Choosing moments to bound the energy of a 12-site piece of the triangular lattice in the Hubbard model

The sites, with one orbital each, lie on a triangular grid:

       1   2
 3   4   5   6   7
   8       9      10
            11  12

The 17 nearest-neighbour bonds are 1–2, 3–4–5–6–7, 11–12, 1–4, 1–5, 2–5, 2–6, 3–8, 4–8, 5–9, 6–9, 7–10, 9–11 and 10–12. The Hamiltonian is H = −t Σ hᵢⱼ + U Σ nᵢ↑nᵢ↓, where hᵢⱼ = Σσ (c†ᵢσ cⱼσ + h.c.) hops along a bond. Here t = −1 and U = 12, so energies are in units of |t|.

E₀ is the lowest energy of this finite lattice model with 12 electrons. Which of 10 families of constraints raise a lower bound on it most cheaply?

Bounds are rounded outwards (lower ones down, upper ones up). Unless stated otherwise, gaps and percentages come from the printed numbers.

The one-electron levels are −2.186, −1.872, −1.613, −1.146, −1, −0.753, −0.302, 0.734, 1.041, 1.598, 2.099 and 3.400, so 12 free electrons close a shell below a gap of 0.451, at a total of −17.14. With the interaction, the best determinant found, which breaks spin symmetry with |n↑ − n↓| up to 0.99, gives E₀ ≤ −2.317, and a Lanczos vector of spin 0 over 853,776 determinants gives E₀ ≤ −3.128. Their difference, 0.811, serves as the correlation energy.

A ground state makes the matrix ⟨A†B⟩ positive semidefinite for A, B in any list of operators, and has ⟨A†(Σnᵢ − 12)⟩ = 0, so the least ⟨H⟩ under these conditions is a lower bound. The first list has 1, cᵢσ, nᵢ, nᵢ↑nᵢ↓, cᵢ↑cᵢ↓, the spins Sᵢ and their adjoints. Averaging over spin rotations and the symmetry (3↔8) leaves 413 unknown moments, and the bound is −16.705. No state has the optimal moments found. They make site 10 empty, single and double with probabilities p₀ = 0.000, p₁ = 1.000 and p₂ = 0.000, for which Cauchy–Schwarz limits √(⟨h₇,₁₀⟩² + ⟨h₁₀,₁₂⟩²) to √(8p₁)(√p₀ + √p₂) = 0.00, yet they have √(1.476² + 1.127²) = 1.86.

At site 1 the equations of motion are
  [c₁↑, H] = c₂↑ + c₄↑ + c₅↑ + 12n₁↓c₁↑,
  [n₁↓c₁↑, H] = 12n₁↓c₁↑ + (n₁↓c₂↑ − S⁻₁c₂↓ + c†₂↓c₁↑c₁↓) + (n₁↓c₄↑ − S⁻₁c₄↓ + c†₄↓c₁↑c₁↓) + (n₁↓c₅↑ − S⁻₁c₅↓ + c†₅↓c₁↑c₁↓).
They suggest some of these 10 candidates, each taken together with adjoints, spin-rotated images and i ↔ j:
- Hubbard operators: nᵢ↓cᵢ↑ on the 12 sites
- bond hops: c†ᵢσ cⱼσ′ on the 17 bonds
- spin-dressed electrons: Sᶻᵢcⱼ↑ + S⁻ᵢcⱼ↓ on the 17 bonds
- charge-dressed electrons: nᵢcⱼ↑ on the 17 bonds
- pair-dressed holes: c†ⱼ↓cᵢ↑cᵢ↓ on the 17 bonds
- spin-dressed Hubbard operators: Sᶻᵢ(nⱼ↓ − ½)cⱼ↑ + S⁻ᵢ(nⱼ↑ − ½)cⱼ↓ on the 17 bonds
- distant charge dressings: nᵢcₖ↑ on the 19 pairs i, k two bonds apart
- two-site density matrices: ρ ⪰ 0 on the 17 bonds
- three-site density matrices: ρ ⪰ 0 on the 27 connected triples
- stationarity conditions: ⟨[H, A†B]⟩ = 0, true of any eigenstate, for A and B of the form cᵢ↑ or nᵢ↓cᵢ↑

Each round tries every candidate left. The table gives the share of the remaining gap that it closes, and in brackets the moments that it adds. Of those that close at least 2% and a third of the round's largest share, the best per added moment is kept. A row ends when its family is kept, and too large means over 3500 moments. Nothing tried in round 5 reaches 2%, so we stop there. Figures for sets whose bounds aren't printed use unrounded values.

candidate | round 1 | round 2 | round 3 | round 4 | round 5
Hubbard operators | 86% (167) | 71% (120)
bond hops | 86% (857) | 69% (826) | 12% (826) | 8% (738) | too large
spin-dressed electrons | 0% (751) | 30% (704) | 70% (959)
charge-dressed electrons | 82% (736) | 59% (689) | 16% (944) | 5% (1578) | too large
pair-dressed holes | 59% (702) | 16% (671) | 8% (953) | 4% (1587) | too large
spin-dressed Hubbard operators | 0% (831) | 16% (784) | 58% (959) | 55% (1519)
distant charge dressings | 9% (861) | 3% (861) | 1% (1096) | too large | too large
two-site density matrices | 57% (47)
three-site density matrices | 88% (1772) | 73% (1725) | 39% (1674) | 42% (1385) | too large
stationarity conditions | 0% (221) | 1% (206) | 0.5% (161) | 1% (161) | 1% (161)

round | added | moments | largest block | seconds for the kept set | E₀ ≥ | gap/correlation energy
1 | two-site density matrices | 460 | 22 | 0.3 | −9.005 | 725%
2 | Hubbard operators | 580 | 22 | 0.4 | −4.831 | 210%
3 | spin-dressed electrons | 1539 | 53 | 2.0 | −3.640 | 63%
4 | spin-dressed Hubbard operators | 3058 | 84 | 11 | −3.357 | 28%

The spin-dressed electrons work together with the two-site density matrices: they raise the bound by under 0.001 in round 1, but by 1.777 in round 2. Once the Hubbard operators are in, the gain from three-site density matrices falls from 4.290 to 0.669. Leaving one family out of the final set multiplies its gap by 1.57 (two-site density matrices), 15 (Hubbard operators), 3.2 (spin-dressed electrons) and 2.2 (spin-dressed Hubbard operators).

Here are some uncertified moments of the optima found, beside the symmetry-averaged trial state's. Some spin correlations are left out.

moment | round 1 | round 2 | round 4 | trial state
⟨n₁⟩ | 1.000 | 0.998 | 0.999 | 0.995
⟨n₂⟩ | 1.000 | 0.997 | 1.002 | 1.008
⟨n₃⟩ | 1.000 | 1.000 | 1.002 | 1.003
⟨n₄⟩ | 1.000 | 1.000 | 0.999 | 0.999
⟨n₅⟩ | 1.000 | 1.006 | 0.996 | 0.991
⟨n₁↑n₁↓⟩ | 0.045 | 0.027 | 0.021 | 0.016
⟨n₂↑n₂↓⟩ | 0.045 | 0.023 | 0.023 | 0.026
⟨n₃↑n₃↓⟩ | 0.034 | 0.019 | 0.017 | 0.018
⟨n₄↑n₄↓⟩ | 0.045 | 0.033 | 0.026 | 0.024
⟨n₅↑n₅↓⟩ | 0.046 | 0.047 | 0.029 | 0.021
⟨h₁₂⟩ | −1.064 | −0.489 | −0.443 | −0.445
⟨h₁₄⟩ | −0.928 | −0.558 | −0.376 | −0.437
⟨h₁₅⟩ | −0.445 | −0.445 | −0.248 | −0.026
⟨h₂₅⟩ | −0.739 | −0.410 | −0.266 | −0.363
⟨h₂₆⟩ | −1.065 | −0.500 | −0.391 | −0.311
⟨S₁·S₂⟩ | – | – | −0.450 | −0.462
⟨S₁·S₄⟩ | – | – | −0.327 | −0.446
⟨S₁·S₅⟩ | – | – | −0.125 | 0.211
⟨S₂·S₅⟩ | – | – | −0.185 | −0.359

The mean occupations per one-electron orbital, each rounded on its own, are:

level | round 1 | round 2 | round 4 | trial state
−2.186 | 1.988 | 1.593 | 1.458 | 1.460
−1.872 | 1.901 | 1.506 | 1.354 | 1.310
−1.613 | 1.834 | 1.473 | 1.330 | 1.231
−1.146 | 1.974 | 1.331 | 1.247 | 1.217
−1.000 | 1.372 | 1.283 | 1.242 | 1.321
−0.753 | 1.428 | 1.208 | 1.161 | 1.127
−0.302 | 1.099 | 0.976 | 1.006 | 1.012
0.734 | 0.014 | 0.702 | 0.795 | 0.788
1.041 | 0.115 | 0.659 | 0.713 | 0.741
1.598 | 0.159 | 0.541 | 0.642 | 0.670
2.099 | 0.110 | 0.456 | 0.587 | 0.618
3.400 | 0.006 | 0.274 | 0.463 | 0.504

With the multipliers checked in interval arithmetic, the families kept give −3.357 ≤ E₀ ≤ −3.128. For other values of U, here is the bracket with the first list and Hubbard operators, and the share of it that one more family closes. Families that would need 1800 moments or more in the original model are left out.

U | −8 | −2 | 1 | 2 | 4 | 8 | 16
E₀ ≤ | −53.061 | −24.076 | −14.264 | −11.775 | −8.000 | −4.534 | −2.378
E₀ ≥ | −54.734 | −24.749 | −14.547 | −12.631 | −9.877 | −6.698 | −3.921
bond hops | 5% | 8% | 14% | 19% | 15% | 15% | 14%
spin-dressed electrons | 18% | 31% | 67% | 66% | 60% | 67% | 75%
charge-dressed electrons | 44% | 39% | 33% | 24% | 20% | 19% | 17%
pair-dressed holes | 22% | 16% | 10% | 10% | 9% | 7% | 5%
spin-dressed Hubbard operators | 17% | 14% | 13% | 16% | 22% | 38% | 65%
distant charge dressings | 5% | 10% | 11% | 4% | 2% | 1% | 0.1%
two-site density matrices | 5% | 2% | 3% | 8% | 7% | 7% | 8%
stationarity conditions | 1% | 0.3% | 0.1% | 0.1% | 0% | 0% | 0%